A one-dimensional cluster ABCD with contact forces

The real line holds one particle A of mass 2, one particle B of mass 5, one particle C of mass 2 and one particle D of mass 2. H = Σpᵢ²/2mᵢ + Σgᵢⱼδ(xᵢ − xⱼ) over six pairs (ħ = 1), where g(AB) = −2, g(AC) = −3, g(AD) = −4, g(BC) = 1, g(BD) = −4 and g(CD) = −4. Is ABCD stable, and where is the bottom E of its spectrum?

Decimal bounds, including those on the margin of stability, are rounded outwards (lower ones down, upper ones up). Percentages come from the printed bounds.

A pair of reduced mass μ has the cusp exp(−κ|x|), with κ = −μg: κ(AB) = 2 × 10/7 = 20/7, κ(AC) = 3 × 1 = 3, κ(AD) = 4 × 1 = 4, κ(BC) = −1 × 10/7 = −10/7, κ(BD) = 4 × 10/7 = 40/7 and κ(CD) = 4 × 1 = 4. So AB is bound at −½ × 20/7 × 2 = −20/7, AC is bound at −½ × 3 × 3 = −9/2, AD is bound at −½ × 4 × 4 = −8, BD is bound at −½ × 40/7 × 4 = −80/7 and CD is bound at −½ × 4 × 4 = −8.

Hall–Post: the internal kinetic energy is the sum of the pairs' relative ones with weights (mᵢ + mⱼ)/11, and each weight divides that pair's energy. Dropping the BC repulsion leaves E ≥ −(20/7)/(7/11) − (9/2)/(4/11) − 8/(4/11) − (80/7)/(7/11) − 8/(4/11) = −30899/392 ≥ −78.8240.

Barta: E is at least the least Hψ/ψ of any positive ψ. The product ψ of the six cusps cancels every δ, and decays in each gap at the rate a = Σκ of the pairs spanning it. With vᵢ = −∂ᵢ ln ψ/mᵢ, the twelve orderings up to reflection have
ordering | a | v | Hψ/ψ = −Σ½mv² | probability, rounded to sum to 1
ABCD | 69/7, 79/7, 96/7 | −69/14, −2/7, −17/14, 48/7 | −7153/98 | 0.0428
ABDC | 69/7, 79/7, 39/7 | −69/14, −2/7, 20/7, 39/14 | −3961/98 | 0.1053
ACBD | 69/7, 66/7, 96/7 | −69/14, 3/14, −6/7, 48/7 | −7173/98 | 0.0512
ACDB | 69/7, 66/7, 50/7 | −69/14, 3/14, 8/7, 10/7 | −3013/98 | 0.0983
ADBC | 69/7, 109/7, 39/7 | −69/14, −20/7, 2, 39/14 | −703/14 | 0.0763
ADCB | 69/7, 109/7, 50/7 | −69/14, −20/7, 59/14, 10/7 | −5421/98 | 0.0595
BACD | 50/7, 79/7, 96/7 | −10/7, −29/14, −17/14, 48/7 | −5673/98 | 0.0590
BADC | 50/7, 79/7, 39/7 | −10/7, −29/14, 20/7, 39/14 | −2481/98 | 0.1453
BCAD | 50/7, 109/7, 96/7 | −10/7, −59/14, 13/14, 48/7 | −6933/98 | 0.0428
BDAC | 50/7, 66/7, 39/7 | −10/7, −8/7, 27/14, 39/14 | −1753/98 | 0.1740
CABD | 39/7, 66/7, 96/7 | −39/14, −27/14, −6/7, 48/7 | −5913/98 | 0.0906
CBAD | 39/7, 109/7, 96/7 | −39/14, −2, 13/14, 48/7 | −919/14 | 0.0549
The least value, in ACBD, proves E ≥ −7173/98 ≥ −73.1939. The probabilities go as 1/Πa, and averaging with their unrounded values gives E ≤ −43.5770.

The v need not be a gradient. Squaring ∂ᵢ + mᵢvᵢ proves E ≥ −max Σ½mv² whenever the separation speeds of two neighbours, before and after their exchange, add up to at least −2g: 4 for AB, 6 for AC, 8 for AD, −2 for BC, 8 for BD and 8 for CD. The optimum rounds to this, with v reversed and negated in mirror images.
ordering | v | Σ½mv²
ABCD | −4, −0.13, −1.18, 5.51 | 47.79475
ABDC | −4.63, −0.9, 2.78, 4.09 | 47.9184
ACBD | −4.07, 0.28, −0.67, 5.48 | 47.79595
ACDB | −5.42, −1.5, 0.66, 2.51 | 47.81225
ADBC | −5.11, −2.35, 1.97, 2.52 | 47.68725
ADCB | −5, −2.01, 3.83, 1.28 | 47.805
BACD | −1.81, −1.68, 0.13, 6.06 | 47.75315
BADC | −2.25, −1.98, 2.77, 4.84 | 47.67515
BCAD | −1.09, −3.56, 0.63, 5.64 | 47.85035
BDAC | −2.7, −0.61, 2.64, 4.72 | 47.8451
CABD | −3.44, −1.79, −0.2, 5.71 | 47.7418
CBAD | −2.21, −1.74, 0.67, 5.91 | 47.8301
In CABD, for instance, CA has 1.65 + 4.35 = 6 with ACBD, AB has 1.59 + 2.41 = 4 with CBAD and BD has 5.91 + 2.09 = 8 with CADB. Hence E ≥ −47.9184.

For an upper bound, let the rate in a gap depend freely on the two groups that it separates: a = 9.7 for A–BCD, 9.5 for B–ACD, 7.1 for C–ABD, 12.3 for D–ABC, 12.5 for AB–CD, 11.1 for AC–BD and 15.1 for AD–BC.
ordering | probability | v | Σ½mv² | contacts Σga
ABCD | 0.0620 | −4.85, −0.56, 0.1, 6.15 | 62.14 | −19.4 + 12.5 − 49.2 = −56.1
ABDC | 0.1075 | −4.85, −0.56, 2.7, 3.55 | 44.20 | −19.4 − 50 − 28.4 = −97.8
ACBD | 0.0699 | −4.85, −0.7, −0.24, 6.15 | 61.98 | −29.1 + 11.1 − 49.2 = −67.2
ACDB | 0.0905 | −4.85, −0.7, 0.8, 1.9 | 33.68 | −29.1 − 44.4 − 38 = −111.5
ADBC | 0.0890 | −4.85, −2.7, 1.6, 3.55 | 49.82 | −38.8 − 60.4 + 7.1 = −92.1
ADCB | 0.0665 | −4.85, −2.7, 2.8, 1.9 | 47.68 | −38.8 − 60.4 + 9.5 = −89.7
BACD | 0.0633 | −1.9, −1.5, 0.1, 6.15 | 49.11 | −19 − 37.5 − 49.2 = −105.7
BADC | 0.1097 | −1.9, −1.5, 2.7, 3.55 | 31.17 | −19 − 50 − 28.4 = −97.4
BCAD | 0.0524 | −1.9, −2.8, 1.4, 6.15 | 56.65 | 9.5 − 45.3 − 49.2 = −85
BDAC | 0.1236 | −1.9, −0.8, 2, 3.55 | 26.27 | −38 − 44.4 − 21.3 = −103.7
CABD | 0.0954 | −3.55, −2, −0.24, 6.15 | 54.57 | −21.3 − 22.2 − 49.2 = −92.7
CBAD | 0.0702 | −3.55, −1.6, 1.4, 6.15 | 58.79 | 7.1 − 30.2 − 49.2 = −72.3
The unrounded entries give E ≤ −45.8429, and sums of 3, 8 and 24 such functions give −46.1136, −46.3909 and −46.4999 (0.89 s).

Against E ≤ −46.4999, relative gaps are 70% for Hall–Post, 57% for Barta and 2.8% for the unrounded v, whose bound is −47.7921 (20 ms). Dropping the BC repulsion lowers that to −51.266. Uncertified, the optimum's multipliers (and the trial state) give probability 0.087 (0.109) to BDAC, 0.103 (0.108) to ABDC and 0.103 (0.100) to CABD, the trial state's three likeliest orderings, while ⟨δ⟩ is 5.26 (5.36) for AB, 4.73 (4.74) for AC, 5.99 (5.87) for AD, 2.99 (3.58) for BC, 7.07 (6.85) for BD and 5.41 (5.22) for CD.

The same bound on the fragments gives thresholds of at least −29.0194 for C + ABD, at least −27.0828 for B + ACD, at least −19.4427 for A + BCD, −223/14 for AC + BD, −76/7 for AB + CD, −8 for AD + BC and at least −7.0849 for D + ABC. So ABCD is stable, by at least 17.4805, or about 38% of |E|.